A particle in a convex heptagon

The vertices are A(0, 0), B(1, 0), C(4, 1), D(4, 4), E(2, 4), F(1, 3) and G(0, 1). Bound the lowest eigenvalue λ of the continuum −∇² with hard walls.

Bounds are rounded outwards (lower ones down, upper ones up), and mean energies are rounded up. Gaps and errors come from the printed bounds.

Each side has a linear function d that vanishes on it, and a point's distance from it is d/|∇d|.

side | function | length | value at (2, 2) | length/distance
AB | d₁ = y | 1 | 2 | 1/2
BC | d₂ = 3y + 1 − x | √10 | 5 | 2
CD | d₃ = 4 − x | 3 | 2 | 3/2
DE | d₄ = 4 − y | 2 | 2 | 1
EF | d₅ = x + 2 − y | √2 | 2 | 1
FG | d₆ = 2x + 1 − y | √5 | 3 | 5/3
GA | d₇ = x | 1 | 2 | 1/2

The area is S = 12, the perimeter P = 13.8126, and the last column adds up to Q = 8.1667. As d₂ + 2d₃ + 3d₅ = 15, the inradius is R ≤ 15/(√10 + 2 + 3√2) ≤ 1.595. With j = 2.4048255… the first zero of J₀, the classical inequalities for convex regions give:

name | inequality | bound
Hersch | λ ≥ (π/2R)² | 0.9698
Makai | λ ≥ (πP/4S)² | 0.8172
Faber–Krahn | λ ≥ πj²/S | 1.514
Pólya–Szegő | λ ≤ j²Q/2S | 1.968
Pólya | λ ≤ (πP/2S)² | 3.270

Next, |∇ψ|² = (8/9)(∂yψ)² + (1/18)(3∂xψ − ∂yψ)² + (1/18)(3∂xψ + ∂yψ)². The longest chords in these directions are (11/3)×(0, 1) (between E and (2, 1/3)), (8/7)×(3, −1) (between C and (4/7, 15/7)) and (4/3)×(3, 1) (between G and (4, 7/3)). On a chord t×v, the squared derivative along v costs at least π²/t², so λ ≥ π²(8/121 + 49/1152 + 1/32) ≥ 1.380.

Barta's bound is the infimum of −∇²φ/φ for a positive φ. With φ = d₁^0.3 d₂^0.7 d₃^0.8 d₄^0.6 d₅^0.2 d₆^0.8 d₇^0.2 that ratio is

0.21/d₁² + 2.1/d₂² + 0.16/d₃² + 0.24/d₄² + 0.32/d₅² + 0.8/d₆² + 0.16/d₇² − 1.26/(d₁d₂) + 0.36/(d₁d₄) + 0.12/(d₁d₅) + 0.48/(d₁d₆) − 1.12/(d₂d₃) + 2.52/(d₂d₄) + 1.12/(d₂d₅) + 5.6/(d₂d₆) + 0.28/(d₂d₇) + 0.32/(d₃d₅) + 2.56/(d₃d₆) + 0.32/(d₃d₇) − 0.24/(d₄d₅) − 0.96/(d₄d₆) − 0.96/(d₅d₆) − 0.08/(d₅d₇) − 0.64/(d₆d₇).

Exact Bernstein coefficients on 15 triangles show it to be at least 1.22. At (2.2, 2.3), where d = (2.3, 5.7, 1.8, 1.7, 1.9, 3.1, 2.2), it is 1.227. This bound is below Faber–Krahn's.

Crouzeix–Raviart elements prove λ₂ ≥ 3.56, so Temple's bound is mean − variance/(3.56 − mean). The trial states are d₁d₂d₃d₄d₅d₆d₇ times a polynomial. The mean energy and variance below belong to the polynomial that is best for Temple, and Rayleigh's upper bound has its own.

degree | terms | mean | variance | Temple | Rayleigh | gap/Rayleigh | time
0 | 1 | 2.256 | 2.849 | 0.071 | 2.256 | 97% | 5 ms
1 | 3 | 2.021 | 1.7824 | 0.862 | 1.953 | 56% | 6 ms
2 | 6 | 2.080 | 1.386 | 1.143 | 1.848 | 38% | 8 ms
4 | 15 | 2.063 | 1.17 | 1.281 | 1.778 | 28% | 10 ms
6 | 28 | 2.028 | 1.045 | 1.345 | 1.757 | 23% | 20 ms
8 | 45 | 1.987 | 0.906 | 1.411 | 1.7506 | 19% | 40 ms

Lehmann–Goerisch with 846 quintic finite-element functions gives 1.745823 ≤ λ ≤ 1.745825. Measured from the latter, Temple's error at degree 8 is about 70 times Rayleigh's. At F, with 161.6°, ψ grows as r^1.11, but these polynomials as r².